The magnetization curve of a spin-(½, ½, 1) Heisenberg strip with three sites, one triangle and two squares per cell

Each cell n ∈ ℤ has spins aₙ, bₙ and cₙ of lengths ½, ½ and 1 (ħ = 1), and

H = H₀ − h Sᶻ_total, with H₀ = Σₙ [aₙ·bₙ + aₙ·cₙ + aₙ·bₙ₊₁ + bₙ·cₙ + bₙ·aₙ₊₁ + cₙ·aₙ₊₂].

Bound M, the ground state's Sᶻ per cell, for h ≥ 0.

Bounds on energies, M and h are rounded outwards (lower ones down, upper ones up). Widths come from the printed bounds.

Let e(h) be the ground-state energy per cell. At h = 3.2, the translates of

K = 0.75 a₂·b₂ + 0.25 a₃·b₃ + a₂·c₂ + a₂·b₃ + b₂·c₂ + b₂·a₃ + c₁·a₃ − 2.25 aᶻ₂ − 0.95 aᶻ₃ − 1.5 bᶻ₂ − 1.7 bᶻ₃ − cᶻ₁ − 2.2 cᶻ₂

add up to H. The lowest sectors of K begin at −4.758 for total Sᶻ = 1 (30 states), −5.482 for 2 (17), −5.462 for 3 (6) and −4.15 for 4 (1). So e(3.2) ≥ −5.482.

Below, L ≤ e comes in the same way from clusters of up to ten spins, with optimized weights. These are separate certificates, which are not printed, and L(3.2) = −5.017 improves on the bound from K. A matrix-product state with ⟨H₀⟩ ≤ ε and magnetization m (both rounded safely) gives e ≤ U = ε − hm, rounded up. Reversing all spins shows that M ≥ 0 for h > 0. A ground state at h is a trial state at h′, so (h′ − h)M ≤ U(h) − L(h′), and the best h′ on each side gives the last column. A cluster certificate proves M = 2 for h > 4.781.

h | ε | m | U | L | proved M
0 | −2.4385 | 0 | −2.4385 | −2.57 | within ±0.39
0.4 | −2.3963 | 0.1968 | −2.475 | −2.617 | 0 to 0.69
0.8 | −2.2058 | 0.5033 | −2.6084 | −2.749 | 0.04 to 1.01
1.2 | −1.758 | 1 | −2.958 | −3.031 | 0.52 to 1.03
1.6 | −1.758 | 1 | −3.358 | −3.423 | 0.81 to 1.04
2 | −1.758 | 1 | −3.758 | −3.822 | 0.90 to 1.05
2.4 | −1.758 | 1 | −4.158 | −4.223 | 0.93 to 1.08
2.8 | −1.758 | 1 | −4.558 | −4.621 | 0.95 to 1.15
3.2 | −1.5156 | 1.0766 | −4.9607 | −5.017 | 0.96 to 1.37
3.6 | −0.7617 | 1.2991 | −5.4384 | −5.505 | 1.05 to 1.54
4 | −0.0685 | 1.4816 | −5.9949 | −6.077 | 1.22 to 1.68
4.4 | 0.7615 | 1.6789 | −6.6256 | −6.663 | 1.40 to 1.82
4.8 | 2.25 | 2 | −7.35 | −7.35 | 2

The trial states stay at m ≈ 1 (1/2 of saturation) from h = 1.2 to 2.8, but with U − L up to 0.073 there, M is held only loosely. The trial state at h = 1.2 has, averaged over n, ⟨aᶻₙ⟩ = −0.352, ⟨bᶻₙ⟩ = 0.438, ⟨cᶻₙ⟩ = 0.914, ⟨aₙ·bₙ⟩ = −0.256, ⟨aₙ·cₙ⟩ = −0.611, ⟨aₙ·bₙ₊₁⟩ = −0.327, ⟨bₙ·cₙ⟩ = 0.412, ⟨bₙ·aₙ₊₁⟩ = −0.323 and ⟨cₙ·aₙ₊₂⟩ = −0.653.

At h = 2, the rows 1.2 and 3.2 give (−3.031 + 3.758)/0.8 ≤ M ≤ (−3.758 + 5.017)/1.2. That interval depends on the cluster (a run of sites in the order a₁, b₁, c₁, a₂, …) as follows. The row c₁…b₃ beats the −5.482 of K on the same cluster, because K has simple weights in place of the optimal ones.

best of up to three clusters of each length, by the sum of both L | L(1.2) | L(3.2) | M(2) | width, as a part of saturation | time
c₁…b₃ | −3.512 | −5.48 | 0.30 to 1.44 | 57% | 0.1 s
a₁…a₃ | −3.305 | −5.054 | 0.56 to 1.08 | 26% | 0.4 s
c₁…a₄ | −3.231 | −5.048 | 0.65 to 1.08 | 22% | 0.7 s
c₁…b₄ | −3.037 | −5.043 | 0.90 to 1.08 | 9.0% | 1 s
first table (up to 10 spins) | −3.031 | −5.017 | 0.90 to 1.05 | 7.5% | 4 s

The rounded table can't prove an exactly flat plateau, but it limits how wide one can be. A state of magnetization M has ⟨H₀⟩ ≥ L + hM for every row of the first table. To be a ground state it must lie at or below every trial energy, which is possible only between the fields listed here for chosen values of M.

M | ⟨H₀⟩ ≥ | lowest h | highest h
0 | −2.57 | 0 | (−2.2058 + 2.57)/0.5033 ≤ 0.73
1 | −1.817 | (−1.817 + 2.2058)/(1 − 0.5033) ≥ 0.78 | (−0.7617 + 1.817)/(1.2991 − 1) ≤ 3.53